Bounds on the spin states of a dimer of σ-, π- and δ-bonded ions with eight electrons

The cluster has eight orbitals and eight electrons, with model parameters in eV:
- ions A and B: orbitals σ, π, π′ and δ at ε = 0; U = 1.5, J = 0.3
Each atom has Σ εᵢnᵢ + U Σ nᵢ↑nᵢ↓, plus Kanamori's (U − 5J/2)nᵢnⱼ − 2J Sᵢ·Sⱼ + J(c†ᵢ↑c†ᵢ↓cⱼ↓cⱼ↑ + h.c.) for each pair of its orbitals. The hopping −t Σσ (c†ᵢσ cⱼσ + h.c.) has t = 1.2 for A(σ)–B(σ); t = 0.6 for A(π)–B(π) and A(π′)–B(π′); t = 0.15 for A(δ)–B(δ).

E(S) is this finite model's lowest energy with total spin S, measured from 7.2 eV, the rounded minimum without hopping. Which spin is lowest, and how much of the Hilbert space does a proof need?

Bounds are rounded outwards (lower ones down, upper ones up, after a tiny safety margin that can shift even round values). Unless stated otherwise, differences and percentages come from the printed numbers.

Write n(s) for an atom with n electrons and spin s. The atomic multiplets used below are
- A and B: 2(1) at 0.6; 2(0) at 1.2; 3(3/2) at 1.8; 3(1/2) at 2.7 and 3.6; 4(2) at 3.6; 4(1) at 4.8 and 5.4; 4(0) at 5.4 and 6; 5(3/2) at 7.8; 5(1/2) at 8.7 and 9.6; 6(1) at 12.6; 6(0) at 13.2

Sort the states of spin S into classes by the multiplet on each atom, merging classes that differ by a symmetry of the bond pattern. If a state's parts have lengths xₖ, then ⟨H⟩ ≥ Σ fₖxₖ² − 2Σ τₖₗxₖxₗ, where fₖ is class k's atomic energy and τₖₗ, for l < k, is the norm of the hopping between two classes. So this comparison matrix's lowest eigenvalue bounds E(S) from below. H also conserves the parity of the electron count in each of {A(σ), B(σ)}, {A(π), B(π)}, {A(π′), B(π′)} and {A(δ), B(δ)}, so each parity sector can have its own matrix, and E(S) is at least the least of their bounds. Numerically a lowest state lies in (even, even, even, even) for S = 0 and 3. There the matrix has 22 classes for S = 0 and three classes for S = 3, of which the table lists the main ones.

class | A B | f | τ to earlier rows, S = 0 | τ to earlier rows, S = 3 | x² at the bound, S = 0 | true weight
1 | 4(2) 4(2) | 0 | – | – | 0.118 | 0.424
2 | 4(2) 4(1) | 1.2 | no such state | – | – | –
3 | 4(1) 4(1) | 2.4 | – | no such state | 0.108 | 0.110
4 | 5(3/2) 3(3/2) | 2.4 | 2.34 to 1, 1.81 to 3 | 1.48 to 1, 2.14 to 2 | 0.228 | 0.347
5 | 4(1) 4(1) | 3 | 1.71 to 4 | no such state | 0.105 | <10⁻⁵
6 | 4(1) 4(1) | 3.6 | 1.36 to 4 | no such state | 0.062 | 0.033
7 | 4(0) 4(0) | 4.2 | – | no such state | 0.027 | <10⁻⁵
8 | 5(1/2) 3(1/2) | 4.2 | 2.51 to 3, 1.66 to 5, 0.984 to 6, 2.03 to 7 | no such state | 0.157 | 0.044
9 | 4(0) 4(0) | 4.8 | 1.45 to 8 | no such state | 0.021 | 0.002
10 | 5(1/2) 3(1/2) | 8.7 + 3.6 − 7.2 = 5.1 | 1.47 to 5, 1.15 to 6, 1.12 to 7, 1.12 to 9 | no such state | 0.036 | <10⁻⁵
11 | 5(1/2) 3(1/2) | 9.6 + 2.7 − 7.2 = 5.1 | 1.47 to 5, 1.15 to 6, 1.12 to 7, 1.12 to 9 | no such state | 0.036 | <10⁻⁵
12 | 5(1/2) 3(1/2) | 6 | 1.92 to 6, 1.48 to 9 | no such state | 0.015 | 0.003
13 | 6(1) 2(1) | 6 | 1.92 to 4, 1.39 to 8, 0.814 to 10, 0.814 to 11, 0.680 to 12 | no such state | 0.045 | 0.031
14 | 6(0) 2(0) | 7.2 | 2.05 to 8, 0.894 to 10, 0.894 to 11, 0.522 to 12 | no such state | 0.015 | 0.001
the rest | … | … | … | … | 0.027 | 0.005

With their entries unrounded, the whole matrices' lowest eigenvalues are at least −3.250 and −1.241. Next, keep all states below a cut in f. Alone they give an upper bound. Keeping their coupling to the rest, whose own block is replaced by floors from its comparison matrix, gives a lower bound. For S = 0 the cuts keep 1, 114, 1407, 1730 and 1762 of 1764 states. The last row is a verified diagonalization, and the others took 59 s in all.

method | E(0) | E(1) | E(2) | E(3)
classes by charge alone | ≥ −3.422 | ≥ −3.209 | ≥ −2.307 | ≥ −1.484
classes by multiplet | ≥ −3.250 | ≥ −4.122 | ≥ −3.112 | ≥ −1.585
classes by multiplet and parity | ≥ −3.250 | ≥ −3.426 | ≥ −2.438 | ≥ −1.241
cut at 1 eV | [−3.250, 0.001] | [−3.426, 0.001] | [−2.438, 0.001] | [−1.241, 0.001]
cut at 3 eV | [−3.250, −1.670] | [−3.426, −1.562] | [−1.682, −1.344] | [−1.038, −1.037]
cut at 6 eV | [−2.206, −1.853] | [−1.965, −1.733] | [−1.560, −1.460] | [−1.038, −1.037]
cut at 10 eV | [−2.095, −2.085] | [−1.940, −1.933] | [−1.560, −1.559] | [−1.038, −1.037]
cut at 16 eV | [−2.094, −2.093] | [−1.940, −1.939] | [−1.560, −1.559] | [−1.038, −1.037]
all states | [−2.0937, −2.0936] | [−1.9395, −1.9394] | [−1.5592, −1.5591] | [−1.0373, −1.0372]

For S = 0 the multiplet bound in the sector shown misses the last row's upper end by 1.1564 eV, or 55% of |E(0)|, which measures the gain from hopping. Making the true state's couplings between classes all negative accounts for 0.1% of the unrounded slack; that part is interference around loops of classes. Finer classes needn't help: for S = 1, 2 and 3, splitting the charge classes by multiplet lowers the bound. The ground state is a singlet, as the same diagonalization puts the spins not shown at or above −0.01 eV, and the triplet is 154.1 to 154.3 meV higher. Given its upper bound, the rows down to the cut at 6 eV already exclude the other spins shown. Comparing the bounds by multiplet and parity with each other would wrongly favour S = 1.

With every hopping scaled, the bound by multiplet and parity and a numerical eigenvector give these brackets.

factor | E(0) | E(1) | E(2) | E(3) | width/|E(0)|
0.25 | [−0.1468, −0.1419] | [−0.1335, −0.1282] | [−0.1054, −0.1004] | [−0.0611, −0.0580] | 3.5%
0.5 | [−0.659, −0.562] | [−0.646, −0.511] | [−0.511, −0.407] | [−0.286, −0.245] | 17%
1.5 | [−6.636, −4.156] | [−6.813, −3.919] | [−4.785, −3.086] | [−2.445, −2.114] | 60%
2 | [−10.158, −6.441] | [−10.345, −6.123] | [−7.203, −4.748] | [−3.704, −3.263] | 58%